Choosing moments to bound the energy of a seven-site cluster with nine bonds in the attractive Hubbard model

The seven sites have one orbital each, and the nine bonds are 1–2–3–4–5–6, 1–5, 1–7, 2–6 and 4–6. The Hamiltonian is H = −t Σ hᵢⱼ + U Σ nᵢ↑nᵢ↓, where hᵢⱼ = Σσ (c†ᵢσ cⱼσ + h.c.) hops along a bond. Here t = 1 and U = −4, so energies are in units of t.

E₀ is the lowest energy of this finite lattice model with eight electrons. Which of nine families of constraints raise a lower bound on it most cheaply?

Bounds are rounded outwards (lower ones down, upper ones up). Unless stated otherwise, gaps and percentages come from the printed numbers.

The one-electron levels are −2.781, −1.126, −0.687, 0, 0.595, 1.702 and 2.297, so eight free electrons close a shell below a gap of 0.595, at a total of −9.19. With the interaction, the best determinant found gives E₀ ≤ −19.477, and a Lanczos vector of spin 0 over 1225 determinants gives E₀ ≤ −20.488. Their difference, 1.011, serves as the correlation energy.

A ground state makes the matrix ⟨A†B⟩ positive semidefinite for A, B in any list of operators, and has ⟨A†(Σnᵢ − 8)⟩ = 0, so the least ⟨H⟩ under these conditions is a lower bound. The first list has 1, cᵢσ, nᵢ, nᵢ↑nᵢ↓, cᵢ↑cᵢ↓, the spins Sᵢ and their adjoints. Averaging over spin rotations leaves 161 unknown moments, and the bound is −25.188, which up to rounding is the free value plus U for four pairs. No state has the optimal moments found. They make site 1 empty, single and double with probabilities p₀ = 0.479, p₁ = 0.000 and p₂ = 0.521, for which Cauchy–Schwarz limits √(⟨h₁₂⟩² + ⟨h₁₅⟩² + ⟨h₁₇⟩²) to √(8p₁)(√p₀ + √p₂) = 0.00, yet they have √(0.868² + 0.701² + 1.592²) = 1.94.

At site 1 the equations of motion are
  [c₁↑, H] = −c₂↑ − c₅↑ − c₇↑ − 4n₁↓c₁↑,
  [n₁↓c₁↑, H] = −4n₁↓c₁↑ − (n₁↓c₂↑ − S⁻₁c₂↓ + c†₂↓c₁↑c₁↓) − (n₁↓c₅↑ − S⁻₁c₅↓ + c†₅↓c₁↑c₁↓) − (n₁↓c₇↑ − S⁻₁c₇↓ + c†₇↓c₁↑c₁↓).
They suggest some of these nine candidates, each taken together with adjoints, spin-rotated images and i ↔ j:
- Hubbard operators: nᵢ↓cᵢ↑ on the 7 sites
- bond hops: c†ᵢσ cⱼσ′ on the 9 bonds
- spin-dressed electrons: Sᶻᵢcⱼ↑ + S⁻ᵢcⱼ↓ on the 9 bonds
- pair-dressed holes: c†ⱼ↓cᵢ↑cᵢ↓ on the 9 bonds
- exchange operators: Sᵢ·Sⱼ on the 9 bonds
- assisted hops: Σσ (nᵢ,−σ − ½)c†ᵢσ cⱼσ on the 9 bonds
- distant spin dressings: Sᶻᵢcₖ↑ + S⁻ᵢcₖ↓ on the 9 pairs i, k two bonds apart
- two-site density matrices: ρ ⪰ 0 on the 9 bonds
- three-site density matrices: ρ ⪰ 0 on the 14 connected triples

Each round tries every candidate left. The table gives the share of the remaining gap that it closes, and in brackets the moments that it adds. Of those that close at least 2% and a third of the round's largest share, the best per added moment is kept. A row ends when its family is kept. We stop after six rounds. Figures for sets whose bounds aren't printed use unrounded values.

candidate | round 1 | round 2 | round 3 | round 4 | round 5 | round 6
Hubbard operators | 85% (63) | 76% (36)
bond hops | 72% (271) | 60% (253) | 1% (253) | 9% (218) | 11% (176) | 1% (124)
spin-dressed electrons | 52% (245) | 24% (218) | 18% (302) | 26% (464)
pair-dressed holes | 0% (220) | 23% (202) | 22% (292)
exchange operators | 0% (123) | <0.1% (123) | 0% (123) | 0% (123) | <0.1% (120) | 0% (52)
assisted hops | 51% (530) | 35% (503) | 0% (494) | 0.4% (446) | 0.5% (424) | 1% (224)
distant spin dressings | 11% (246) | 24% (246) | 14% (297) | 19% (475) | 22% (573) | 22% (521)
two-site density matrices | 38% (27)
three-site density matrices | 74% (1006) | 59% (979) | 29% (952) | 40% (804) | 38% (636)

round | added | moments | largest block | seconds for the kept set | E₀ ≥ | gap/correlation energy
1 | two-site density matrices | 188 | 14 | 0.1 | −23.400 | 288%
2 | Hubbard operators | 224 | 14 | 0.09 | −21.180 | 68%
3 | pair-dressed holes | 516 | 32 | 0.3 | −21.027 | 53%
4 | spin-dressed electrons | 980 | 50 | 0.9 | −20.888 | 40%
5 | three-site density matrices | 1616 | 50 | 3.2 | −20.737 | 25%
6 | distant spin dressings | 2137 | 68 | 6.3 | −20.683 | 19%

The pair-dressed holes work together with the two-site density matrices: they raise the bound by under 0.001 in round 1, but by 0.662 in round 2. Once the Hubbard operators are in, the gain from bond hops falls from 1.737 to 0.006. Leaving one family out of the final set multiplies its gap by 1.00 (two-site density matrices), 2.7 (Hubbard operators), 1.70 (pair-dressed holes), 1.33 (spin-dressed electrons), 1.61 (three-site density matrices) and 1.28 (distant spin dressings).

Here are some uncertified moments of the optima found, beside the trial state's. Some spin correlations are left out.

moment | round 1 | round 2 | round 6 | trial state
⟨n₁⟩ | 1.072 | 1.059 | 1.034 | 0.989
⟨n₂⟩ | 1.265 | 1.281 | 1.355 | 1.451
⟨n₃⟩ | 1.166 | 1.336 | 1.372 | 1.466
⟨n₄⟩ | 1.234 | 1.007 | 1.040 | 1.031
⟨n₅⟩ | 1.131 | 1.033 | 1.027 | 0.976
⟨n₆⟩ | 0.983 | 1.028 | 0.922 | 0.893
⟨n₇⟩ | 1.149 | 1.255 | 1.251 | 1.194
⟨n₁↑n₁↓⟩ | 0.487 | 0.420 | 0.402 | 0.377
⟨n₂↑n₂↓⟩ | 0.587 | 0.544 | 0.575 | 0.622
⟨n₃↑n₃↓⟩ | 0.525 | 0.590 | 0.601 | 0.646
⟨n₄↑n₄↓⟩ | 0.555 | 0.400 | 0.405 | 0.391
⟨n₅↑n₅↓⟩ | 0.507 | 0.419 | 0.399 | 0.364
⟨n₆↑n₆↓⟩ | 0.444 | 0.430 | 0.364 | 0.335
⟨n₇↑n₇↓⟩ | 0.526 | 0.577 | 0.568 | 0.531
⟨h₁₂⟩ | 0.986 | 0.809 | 0.781 | 0.731
⟨h₁₅⟩ | 1.079 | 0.807 | 0.763 | 0.641
⟨h₁₇⟩ | 1.110 | 1.046 | 1.039 | 1.141
⟨h₂₃⟩ | 0.989 | 0.834 | 0.741 | 0.654
⟨h₂₆⟩ | 1.031 | 0.739 | 0.757 | 0.762
⟨h₃₄⟩ | 1.118 | 0.931 | 0.948 | 0.980
⟨h₄₅⟩ | 0.943 | 0.916 | 0.919 | 0.960
⟨S₁·S₂⟩ | – | – | −0.043 | −0.042
⟨S₁·S₅⟩ | – | – | −0.042 | −0.034
⟨S₁·S₇⟩ | – | – | −0.072 | −0.081
⟨S₂·S₃⟩ | – | – | −0.045 | −0.038
⟨S₂·S₆⟩ | – | – | −0.041 | −0.044
⟨S₃·S₄⟩ | – | – | −0.061 | −0.064

With the multipliers checked in interval arithmetic, the families kept give −20.683 ≤ E₀ ≤ −20.488. For other values of U, here is the bracket with the first list and Hubbard operators, and the share of it that one more family closes.

U | −8 | −2 | 1 | 2 | 4 | 8 | 16
E₀ ≤ | −34.623 | −14.367 | −6.979 | −5.012 | −1.664 | 3.675 | 12.576
E₀ ≥ | −35.438 | −14.713 | −7.131 | −5.447 | −2.562 | 2.335 | 11.004
bond hops | 0% | 0.1% | 1% | 2% | 1% | 2% | 1%
spin-dressed electrons | 12% | 31% | 66% | 63% | 58% | 56% | 55%
pair-dressed holes | 20% | 21% | 15% | 9% | 6% | 4% | 2%
exchange operators | 0% | 0% | 0% | 0% | 0% | 0% | 0%
assisted hops | 0.4% | 0% | 0.2% | 2% | 6% | 19% | 41%
distant spin dressings | 5% | 25% | 49% | 42% | 35% | 32% | 28%
two-site density matrices | 1% | 1% | 4% | 8% | 12% | 23% | 44%
three-site density matrices | 32% | 27% | 34% | 39% | 42% | 50% | 61%